¹³⁹La in the g7/2–d5/2–d3/2–h11/2–s1/2 shell model with a quadrupole force, spin 3/2

¹³⁹La is modelled as seven protons outside an inert ¹³²Sn core, in the finite basis of the orbits 0g7/2, 1d5/2, 1d3/2, 0h11/2 and 2s1/2 at ε = 0, 1, 2.4, 2.8 and 3 MeV. They interact only through the force −0.03 MeV·(r₁r₂/b²)² P₂(cos θ₁₂) between distinct nucleons, for oscillator orbitals of length b. Bound E, the lowest of the 10,244 levels with spin I = 3/2 and either parity.

Bounds are rounded outwards (lower ones down, upper ones up). Gaps come from the printed numbers.

Some diagonal elements of the interaction V, in MeV:
g7/2–g7/2, J = 0, 2, 4, 6: −0.216, −0.101, 0.072, 0.072
g7/2–d5/2, J = 1…6: −0.183, −0.092, 0.034, 0.093, 0.097, −0.078
g7/2–d3/2, J = 2…5: −0.134, 0.063, 0.053, 0.078
d5/2–d5/2, J = 0, 2, 4: −0.207, −0.021, 0.104
d5/2–d3/2, J = 1…4: −0.130, −0.014, 0.148, −0.030
d3/2–d3/2, J = 0, 2: −0.181, 0.109
Between J = 0 pairs in g7/2, d5/2, d3/2, h11/2, s1/2, V ≈ [−0.216, −0.018, −0.196, 0, 0; −0.018, −0.207, −0.064, 0, −0.291; −0.196, −0.064, −0.181, 0, −0.238; 0, 0, 0, −0.310, 0; 0, −0.291, −0.238, 0, 0].

Average over all determinants of (g7/2)⁷. Pair counts times means of the unrounded V are 21·0.031 for g7/2–g7/2. With Σε = 0, this centroid, taken without regard to spin, is 0.65.

H is the sum over 21 pairs of V + (ε₁ + ε₂)/6, whose lowest eigenvalues are at least −0.269 (J = 0⁺), −0.156 (J = 2⁺), −0.058 (J = 1⁺) and −0.020 (J = 4⁺). So E ≥ 21·(−0.269) ≥ −5.65. By Sasaki's bound one pair state holds at most (7 − 1)/2 = 3 pairs, so filling the multiplets gives E ≥ 3·(−0.269) + 15·(−0.156) + 3·(−0.058) ≥ −3.33.

Minimizing ⟨H⟩ over two-body density matrices that obey necessary conditions gives a lower bound. Coupled to good angular momentum, the matrix has 160 entries, with ⟨I²⟩ = 15/4 (which fixes the spin only on average). D, Q and G require ⟨O†O⟩ ≥ 0 for O = aa, a†a† and a†a, and T1 and T2 require ⟨O†O + OO†⟩ ≥ 0 for a†a†a† and a†a†a, in blocks labelled by the rank and parity of O. Where a row's optimum clearly violates a block not yet imposed, one is named.
conditions | blocks, largest size | E ≥ | gap | violated eigenvalue | time
D | 17, 9 | −2.14 | 573% | G(3⁺): −2.1 | 70 ms
DQ | 34, 9 | −1.75 | 504% | G(1⁺): −2.2 | 0.2 s
DG | 37, 14 | 0.37 | 132% | Q(4⁺): −0.079 | 0.1 s
DQG | 54, 14 | 0.42 | 123% | T1(1/2⁺): −0.022 | 0.2 s
+T1 | 81, 37 | 0.49 | 111% | T2(15/2⁺): −0.011 | 2 s
+T2 | 112, 118 | 0.54 | 102% | – | 20 s
From above, diagonalization in the better parity sector (105,547 states, 46 s) gives 1.12. So 0.54 ≤ E ≤ 1.12 MeV, with the lower bound from the +T2 row, whose own certificate isn't printed. Gaps to that upper bound are shares of 0.569 MeV, the depth of V's lowest eigenvalue.

In the trial state, the DQG certificate's squares make up its gap of 0.70 MeV (D 56%, G 31%, Q 13%). Of its 20 G blocks, these matter most. Listed, from unrounded values, are the lowest eigenvalue at the DQ optimum, the MeV lost if the block is dropped, and its squares' value in the trial state.
block | eigenvalue | loss | value
(1⁺) | −2.25 | 0.23 | 0.06
(2⁺) | −1.32 | 0.17 | 0.08
(3⁺) | −1.52 | 0.010 | 0.05

The orbits' occupations (uncertified), and the number of pairs in the fullest J = 0 state:
optimum | g7/2 | d5/2 | d3/2 | h11/2 | s1/2 | pairs
DQ | 4.00 | 2.34 | 0.47 | <0.001 | 0.19 | 10.75
DQG | 6.69 | 0.23 | 0.07 | <0.001 | 0.01 | 1.13
+T1 | 6.40 | 0.51 | 0.07 | <0.001 | 0.02 | 0.99
+T2 | 6.57 | 0.36 | 0.05 | <0.001 | 0.01 | 1.04
diagonalization | 5.92 | 1.01 | 0.05 | 0 | 0.01 | 0.51

The lowest level of each of these spins, with the same H, has these two lower bounds and upper bound:
I | DQG | +T2 | E ≤
1/2 | 0.40 | 0.55 | 0.96
3/2 | 0.42 | 0.54 | 1.12
5/2 | 0.46 | 0.54 | 0.91
7/2 | 0.52 | 0.57 | 0.60
9/2 | 0.60 | 0.67 | 1.08
11/2 | 0.71 | 0.81 | 1.31
13/2 | 0.85 | 0.98 | 1.29
These figures can't order I = 1/2, 3/2 or 5/2 against I = 7/2. Above the I = 7/2 level, I = 9/2 lies at 0.07 to 0.51, I = 13/2 lies at 0.38 to 0.72 and I = 11/2 lies at 0.21 to 0.74 MeV. A mixture of the I = 1/2 and 7/2 trial states has the same ⟨I²⟩ as I = 3/2 and an energy of at most 0.89, so no further positivity condition could lift that spin's bound above that energy.